Handy–Bessis bounds for the double well 0.25x⁸ − 0.5x²

A particle on the whole line has H = ½p² + V, with V = 0.25x⁸ − 0.5x² and ħ = m = 1. V has local minima of −0.298 at x ≈ ±0.891; a local maximum of 0 at x = 0. Bound the lowest level, E₀.

Bounds, including derived ones, are rounded outwards (lower ones down, upper ones up). Widths come from the printed numbers.

The lowest state has no node, so μₜ = ∫xᵗψ dx are the moments of a positive measure. For a test function h, (H − E)h = R with
  R = −0.5h″ + (0.25x⁸ − 0.5x² − E)h.
At E = E₀, ∫Rψ dx = 0. Taking h = xᵗ for even t gives
  0.25μₜ₊₈ − 0.5μₜ₊₂ − Eμₜ − 0.5t(t − 1)μₜ₋₂ = 0
With μ₀ = 1, in terms of E, μ₂, μ₄ and μ₆,
  μ₈ = 4E + 2μ₂
  μ₁₀ = 4 + 4Eμ₂ + 2μ₄
  μ₁₂ = 24μ₂ + 4Eμ₄ + 2μ₆
  μ₁₄ = 8E + 4μ₂ + 60μ₄ + 4Eμ₆
  μ₁₆ = 8 + 16E² + 16Eμ₂ + 4μ₄ + 112μ₆

Their Hankel matrix must be positive. For instance,
  μ₄μ₈ − μ₆² = 4Eμ₄ + 2μ₂μ₄ − μ₆² ≥ 0
  μ₆μ₁₀ − μ₈² = −16E² − 16Eμ₂ + 4μ₆ − 4μ₂² + 4Eμ₂μ₆ + 2μ₄μ₆ ≥ 0
Where that fails, some h has R > 0, which the integral above forbids at E₀. At E = −0.05,
  h = x⁴ − 10x² + 26
  h″ = 12x² − 20
  R = 0.25x¹² − 2.5x¹⁰ + 6.5x⁸ − 0.5x⁶ + 5.05x⁴ − 19.5x² + 11.3
R is positive, with minimum 0.40 at x ≈ ±0.949. As h > 0 too, the local energy E + R/h exceeds E, and E₀ > −0.05 (Barta).
At E = 0.7,
  h = x⁶ − 20x⁴ + 130x² − 200
  h″ = 30x⁴ − 240x² + 260
  R = 0.25x¹⁴ − 5x¹² + 32.5x¹⁰ − 50.5x⁸ + 9.3x⁶ − 66x⁴ + 129x² + 10
R is positive, with minimum 10 at x = 0. Here h changes sign at x ≈ ±1.48. Kept only where h < 0, so that hR < 0, the test function is a trial state of energy below E, so E₀ < 0.7.
The table has the best bounds found as more moments are used, each with an exactly checked h. Diagonalization guides the search for E. The interval's width is relative to the first excitation energy, E₁ − E₀ ≈ 1.33.

moments up to | largest parity block | E₀ | width | seconds
x⁸ | 3 | ≥ −0.30 | — | 0.03
x¹⁰ | 3 | ≥ −0.30 | — | 0.03
x¹² | 4 | ≥ −0.02 | — | 0.03
x¹⁴ | 4 | [0.30, 0.62] | 0.24 | 0.04
x¹⁶ | 5 | [0.30, 0.414] | 0.086 | 0.04
x²⁰ | 6 | [0.355, 0.383] | 0.021 | 0.05
x²⁴ | 7 | [0.358, 0.3650] | 0.0053 | 0.07
x²⁸ | 8 | [0.36386, 0.3650] | 8.6×10⁻⁴ | 0.06
x³² | 9 | [0.36390, 0.364071] | 1.3×10⁻⁴ | 0.1
x⁴⁰ | 11 | [0.3640272, 0.3640307] | 2.6×10⁻⁶ | 0.2

Any positive factor may multiply both the measure and the test function, which changes the recursion. With moments up to x¹⁶, and factors scaled to the diagonalized state's size:

factor | E₀ | width
exp(−0.3x²) | [0.325, 0.46] | 0.10
exp(−0.7x²) | [0.336, 0.47] | 0.10
exp(−2x²) | [0.31, 0.44] | 0.098
exp(−0.16x⁴) | [0.3605, 0.413] | 0.039
exp(−0.4x⁴) | [0.352, 0.400] | 0.036
exp(−x⁴) | ≤ 0.64 | —

With the factor exp(−0.4x⁴),
  R = −0.5h″ + 1.6x³h′ + (0.25x⁸ − 1.28x⁶ + 1.9x² − E)h
  0.25μₜ₊₈ − 1.28μₜ₊₆ + 0.1(16t + 19)μₜ₊₂ − Eμₜ − 0.5t(t − 1)μₜ₋₂ = 0
At E = 0.35,
  h = x⁸ − 5x⁶ + 18x⁴ − 20x² + 56.6
  h′ = 8x⁷ − 30x⁵ + 72x³ − 40x
  h″ = 56x⁶ − 150x⁴ + 216x² − 40
  R = 0.25x¹⁶ − 2.53x¹⁴ + 10.9x¹² − 13.34x¹⁰ − 18.1x⁸ + 50.702x⁶ − 33.3x⁴ + 6.54x² + 0.19
R is positive, with minimum 0.075 at x ≈ ±0.715. Also h > 0, so E₀ > 0.35.
At E = 0.41,
  h = x⁶ − 6x⁴ + 8x² − 22
  h′ = 6x⁵ − 24x³ + 16x
  h″ = 30x⁴ − 72x² + 16
  R = 0.25x¹⁴ − 2.78x¹² + 9.68x¹⁰ − 4.24x⁸ − 22.05x⁶ + 28.26x⁴ − 9.08x² + 1.02
R is positive, with minimum 0.15 at x ≈ ±0.466. Here h changes sign at x ≈ ±2.30, so E₀ < 0.41.

moments up to | E₀ with this factor | width | seconds
x⁸ | ≥ −11.01 | — | 0.04
x¹⁰ | [−1.56, 0.87] | 1.8 | 0.04
x¹² | [0.28, 0.87] | 0.44 | 0.05
x¹⁴ | [0.28, 0.400] | 0.090 | 0.04
x¹⁶ | [0.352, 0.400] | 0.036 | 0.05
x²⁰ | [0.3633, 0.3662] | 0.0022 | 0.07
x²⁴ | [0.364010, 0.36418] | 1.3×10⁻⁴ | 0.1
x²⁸ | [0.36402875, 0.3640333] | 3.4×10⁻⁶ | 0.09
x³² | [0.36402890, 0.36402928] | 2.9×10⁻⁷ | 0.08

E₀ is concave in the coefficient of x⁸ in V, with slope ⟨x⁸⟩. The same method gives E₀ ≥ 0.3519652 at 0.23 and E₀ ≥ 0.3752294 at 0.27. The chords to E₀ ≤ 0.36402928 at 0.25 put ⟨x⁸⟩ in [0.560, 0.604], and diagonalization gives 0.580.

Let E* be the lowest level for odd states. With test functions x exp(−0.4x⁴) h,
  R = −0.5h″ + (1.6x³ − x⁻¹)h′ + (0.25x⁸ − 1.28x⁶ + 3.5x² − E)h
  0.25μₜ₊₈ − 1.28μₜ₊₆ + 0.1(16t + 35)μₜ₊₂ − Eμₜ − 0.5t(t + 1)μₜ₋₂ = 0
  μ₈ = 4E − 14μ₂ + 5.12μ₆
  μ₁₀ = (7500 + 12800E − 44800μ₂ + 2500Eμ₂ − 16750μ₄ + 16384μ₆)/625
  μ₁₂ = (960000 + 1638400E − 5109400μ₂ + 320000Eμ₂ − 2144000μ₄ + 62500Eμ₄ + 1478402μ₆)/15625
At E = 1.64,
  h = x⁸ − 7x⁶ + 24x⁴ − 34.4x² + 62.5
  h′ = 8x⁷ − 42x⁵ + 96x³ − 68.8x
  h″ = 56x⁶ − 210x⁴ + 288x² − 68.8
  R = 0.25x¹⁶ − 3.03x¹⁴ + 14.96x¹² − 23.02x¹⁰ − 33.683x⁸ + 133.08x⁶ − 122.84x⁴ + 35.166x² + 0.7
R is positive, with minimum 0.28 at x ≈ ±0.866. Also h > 0, so E* > 1.64.
At E = 1.8,
  h = x⁶ − 7x⁴ + 13x² − 30
  h′ = 6x⁵ − 28x³ + 26x
  h″ = 30x⁴ − 84x² + 26
  R = 0.25x¹⁴ − 3.03x¹² + 12.21x¹⁰ − 11.04x⁸ − 32.7x⁶ + 78.7x⁴ − 58.4x² + 15
R is positive, with minimum 0.53 at x ≈ ±0.826. Here h changes sign at x ≈ ±2.37, so E* < 1.8.
Moments up to x³² put E* in [1.69828988, 1.6982914], and E* − E₀ in [1.3342606, 1.3342625].